An exotic atom with two K⁻, one π⁻ and two μ⁻ around a charge 6

Two K⁻, one π⁻ and two μ⁻, with masses rounded to 14/3, 4/3 and 1, move in the continuum around a fixed point charge, with Coulomb forces alone: H = Σ (pᵢ²/(2mᵢ) − 6/rᵢ) + Σ 1/rᵢⱼ. The K⁻ are bosons. The μ⁻ are spin-½ fermions. Bound the lowest energy E.

Final and intermediate bounds are rounded outwards (lower ones down, upper ones up). Gaps come from the printed bounds.

1. No repulsion. The 1s orbitals have exponents 28, 8 and 6 and energies −84, −24 and −18, so E ≥ −2·84 − 24 − 2·18 = −228.

2. Pair projections. By Cauchy–Schwarz, 1/rᵢⱼ is at least 1/⟨rᵢⱼ⟩ times the projector on both being in 1s. For 1s exponents a and b, ⟨r⟩ = 3/(2a) + 3/(2b) − (3a² + 7ab + 3b²)/(2(a + b)³). With lengths in units of 1/6:
K⁻K⁻: ⟨r⟩ = 35/(16·(14/3)) ≤ 0.4688, and 6/0.4688 ≥ 12.798
K⁻π⁻: ⟨r⟩ = 3/(28/3) + 3/(8/3) − (3·(14/3)² + 7·(14/3)·(4/3) + 3·(4/3)²)/(2·6³) ≤ 1.183, and 6/1.183 ≥ 5.071
K⁻μ⁻: ⟨r⟩ = 3/(28/3) + 3/2 − (3·(14/3)² + 7·(14/3) + 3·1²)/(2·(17/3)³) ≤ 1.544, and 6/1.544 ≥ 3.886
π⁻μ⁻: ⟨r⟩ = 3/(8/3) + 3/2 − (3·(4/3)² + 7·(4/3) + 3·1²)/(2·(7/3)³) ≤ 1.930, and 6/1.930 ≥ 3.108
μ⁻μ⁻: ⟨r⟩ = 35/16 ≤ 2.188, and 6/2.188 ≥ 2.742
Leaving 1s costs at least 63 for K⁻, 18 for π⁻ and 13.5 for μ⁻. The projectors commute, so it's enough to list the extra energy by how many of each species stay in 1s:
(2, 1, 2): 12.798 + 2·5.071 + 4·3.886 + 2·3.108 + 2.742 = 47.442
(2, 1, 1): 13.5 + 12.798 + 2·5.071 + 2·3.886 + 3.108 = 47.32
(2, 1, 0): 2·13.5 + 12.798 + 2·5.071 = 49.94
(2, 0, 2): 18 + 12.798 + 4·3.886 + 2.742 = 49.084
(2, 0, 1): 18 + 13.5 + 12.798 + 2·3.886 = 52.07
(2, 0, 0): 18 + 2·13.5 + 12.798 = 57.798
(1, 1, 2): 63 + 5.071 + 2·3.886 + 2·3.108 + 2.742 = 84.801
In all other cases the excitations alone cost more than the first row. The least is at (2, 1, 1), so E ≥ −228 + 47.32 = −180.68.

3. A trial state. The orbital e^(−ar) has ⟨p²⟩ = a² and ⟨1/r⟩ = a, and repels e^(−br) by ab(a² + 3ab + b²)/(a + b)³. Use e^(−26r) for K⁻, e^(−5r) for π⁻ and e^(−3.3r) for μ⁻, with opposite spins for the two μ⁻.
K⁻: 26²/(28/3) − 6·26 ≤ −83.57
π⁻: 5²/(8/3) − 6·5 ≤ −20.62
μ⁻: 3.3²/2 − 6·3.3 ≤ −14.35
K⁻K⁻: ⟨1/r⟩ = 5·26/8 = 16.25
K⁻π⁻: ⟨1/r⟩ = 26·5·(26² + 3·26·5 + 5²)/31³ ≤ 4.761
K⁻μ⁻: ⟨1/r⟩ = 26·3.3·(26² + 3·26·3.3 + 3.3²)/29.3³ ≤ 3.221
π⁻μ⁻: ⟨1/r⟩ = 5·3.3·(5² + 3·5·3.3 + 3.3²)/8.3³ ≤ 2.465
μ⁻μ⁻: ⟨1/r⟩ = 5·3.3/8 ≤ 2.063
E ≤ −2·83.57 − 20.62 − 2·14.35 + 16.25 + 2·4.761 + 4·3.221 + 2·2.465 + 2.063 ≤ −170.81.

Result: −180.68 ≤ E ≤ −170.81. The gap is 17.3% of the trial energy's rise above step 1, 57.19. The trial orbitals correspond to charges of about 5.57 for K⁻, 3.75 for π⁻ and 3.30 for μ⁻. Step 2 is limited by the escape of one μ⁻ from 1s, which saves 0.122 against (2, 1, 2).

Second case. Two K⁻, one π⁻ and two μ⁻, with masses rounded to 14/3, 4/3 and 1, move in the continuum around a fixed point charge, with Coulomb forces alone: H = Σ (pᵢ²/(2mᵢ) − 20/rᵢ) + Σ 1/rᵢⱼ.

1. No repulsion. The 1s orbitals have exponents 280/3, 80/3 and 20 and energies −2800/3, −800/3 and −200, so E ≥ −2·(2800/3) − 800/3 − 2·200 = −7600/3 ≥ −2533.4.

2. Pair projections. With lengths in units of 1/20:
K⁻K⁻: ⟨r⟩ = 35/(16·(14/3)) ≤ 0.4688, and 20/0.4688 ≥ 42.66
K⁻π⁻: ⟨r⟩ = 3/(28/3) + 3/(8/3) − (3·(14/3)² + 7·(14/3)·(4/3) + 3·(4/3)²)/(2·6³) ≤ 1.183, and 20/1.183 ≥ 16.90
K⁻μ⁻: ⟨r⟩ = 3/(28/3) + 3/2 − (3·(14/3)² + 7·(14/3) + 3·1²)/(2·(17/3)³) ≤ 1.544, and 20/1.544 ≥ 12.95
π⁻μ⁻: ⟨r⟩ = 3/(8/3) + 3/2 − (3·(4/3)² + 7·(4/3) + 3·1²)/(2·(7/3)³) ≤ 1.930, and 20/1.930 ≥ 10.36
μ⁻μ⁻: ⟨r⟩ = 35/16 ≤ 2.188, and 20/2.188 ≥ 9.14
Leaving 1s costs at least 700 for K⁻, 200 for π⁻ and 150 for μ⁻.
(2, 1, 2): 42.66 + 2·16.90 + 4·12.95 + 2·10.36 + 9.14 = 158.12
(2, 1, 1): 150 + 42.66 + 2·16.90 + 2·12.95 + 10.36 = 262.72
(2, 0, 2): 200 + 42.66 + 4·12.95 + 9.14 = 303.6
(1, 1, 2): 700 + 16.90 + 2·12.95 + 2·10.36 + 9.14 = 772.66
In all other cases the excitations alone cost more than the first row. The least is at (2, 1, 2), so E ≥ −7600/3 + 158.12 = −178141/75 ≥ −2375.3.

3. A trial state. Use e^(−92r) for K⁻, e^(−24r) for π⁻ and e^(−17r) for μ⁻, with opposite spins for the two μ⁻.
K⁻: 92²/(28/3) − 20·92 ≤ −933.1
π⁻: 24²/(8/3) − 20·24 = −264
μ⁻: 17²/2 − 20·17 = −195.5
K⁻K⁻: ⟨1/r⟩ = 5·92/8 = 57.5
K⁻π⁻: ⟨1/r⟩ = 92·24·(92² + 3·92·24 + 24²)/116³ ≤ 22.16
K⁻μ⁻: ⟨1/r⟩ = 92·17·(92² + 3·92·17 + 17²)/109³ ≤ 16.24
π⁻μ⁻: ⟨1/r⟩ = 24·17·(24² + 3·24·17 + 17²)/41³ ≤ 12.37
μ⁻μ⁻: ⟨1/r⟩ = 5·17/8 ≤ 10.63
E ≤ −2·933.1 − 264 − 2·195.5 + 57.5 + 2·22.16 + 4·16.24 + 2·12.37 + 10.63 ≤ −2319.0.

Result: −2375.3 ≤ E ≤ −2319.0. The gap is 26.3% of the trial energy's rise above step 1, 214.4. The trial orbitals correspond to charges of about 19.7 for K⁻, 18.0 for π⁻ and 17.0 for μ⁻.

Third case. Two K⁻, one π⁻ and two μ⁻, with masses rounded to 14/3, 4/3 and 1, move in the continuum around a fixed point charge, with Coulomb forces alone: H = Σ (pᵢ²/(2mᵢ) − 30/rᵢ) + Σ 1/rᵢⱼ.

1. No repulsion. The 1s orbitals have exponents 140, 40 and 30 and energies −2100, −600 and −450, so E ≥ −2·2100 − 600 − 2·450 = −5700.

2. Pair projections. With lengths in units of 1/30:
K⁻K⁻: ⟨r⟩ = 35/(16·(14/3)) ≤ 0.4688, and 30/0.4688 ≥ 63.99
K⁻π⁻: ⟨r⟩ = 3/(28/3) + 3/(8/3) − (3·(14/3)² + 7·(14/3)·(4/3) + 3·(4/3)²)/(2·6³) ≤ 1.183, and 30/1.183 ≥ 25.35
K⁻μ⁻: ⟨r⟩ = 3/(28/3) + 3/2 − (3·(14/3)² + 7·(14/3) + 3·1²)/(2·(17/3)³) ≤ 1.544, and 30/1.544 ≥ 19.43
π⁻μ⁻: ⟨r⟩ = 3/(8/3) + 3/2 − (3·(4/3)² + 7·(4/3) + 3·1²)/(2·(7/3)³) ≤ 1.930, and 30/1.930 ≥ 15.54
μ⁻μ⁻: ⟨r⟩ = 35/16 ≤ 2.188, and 30/2.188 ≥ 13.71
Leaving 1s costs at least 1575 for K⁻, 450 for π⁻ and 337.5 for μ⁻.
(2, 1, 2): 63.99 + 2·25.35 + 4·19.43 + 2·15.54 + 13.71 = 237.2
(2, 1, 1): 337.5 + 63.99 + 2·25.35 + 2·19.43 + 15.54 = 506.59
(2, 0, 2): 450 + 63.99 + 4·19.43 + 13.71 = 605.42
(1, 1, 2): 1575 + 25.35 + 2·19.43 + 2·15.54 + 13.71 = 1684
In all other cases the excitations alone cost more than the first row. The least is at (2, 1, 2), so E ≥ −5700 + 237.2 = −5462.8.

3. A trial state. Use e^(−138r) for K⁻, e^(−37r) for π⁻ and e^(−28r) for μ⁻, with opposite spins for the two μ⁻.
K⁻: 138²/(28/3) − 30·138 ≤ −2099.5
π⁻: 37²/(8/3) − 30·37 ≤ −596.6
μ⁻: 28²/2 − 30·28 = −448
K⁻K⁻: ⟨1/r⟩ = 5·138/8 = 86.25
K⁻π⁻: ⟨1/r⟩ = 138·37·(138² + 3·138·37 + 37²)/175³ ≤ 34.05
K⁻μ⁻: ⟨1/r⟩ = 138·28·(138² + 3·138·28 + 28²)/166³ ≤ 26.55
π⁻μ⁻: ⟨1/r⟩ = 37·28·(37² + 3·37·28 + 28²)/65³ ≤ 19.85
μ⁻μ⁻: ⟨1/r⟩ = 5·28/8 = 17.5
E ≤ −2·2099.5 − 596.6 − 2·448 + 86.25 + 2·34.05 + 4·26.55 + 2·19.85 + 17.5 ≤ −5373.8.

Result: −5462.8 ≤ E ≤ −5373.8. The gap is 27.3% of the trial energy's rise above step 1, 326.2. The trial orbitals correspond to charges of about 29.6 for K⁻, 27.8 for π⁻ and 28.0 for μ⁻. Each particle outside 1s adds at least 269 in step 2, where (2, 1, 1) is the cheapest of all cases, so their mean number in the ground state is at most 89/269 ≤ 0.34.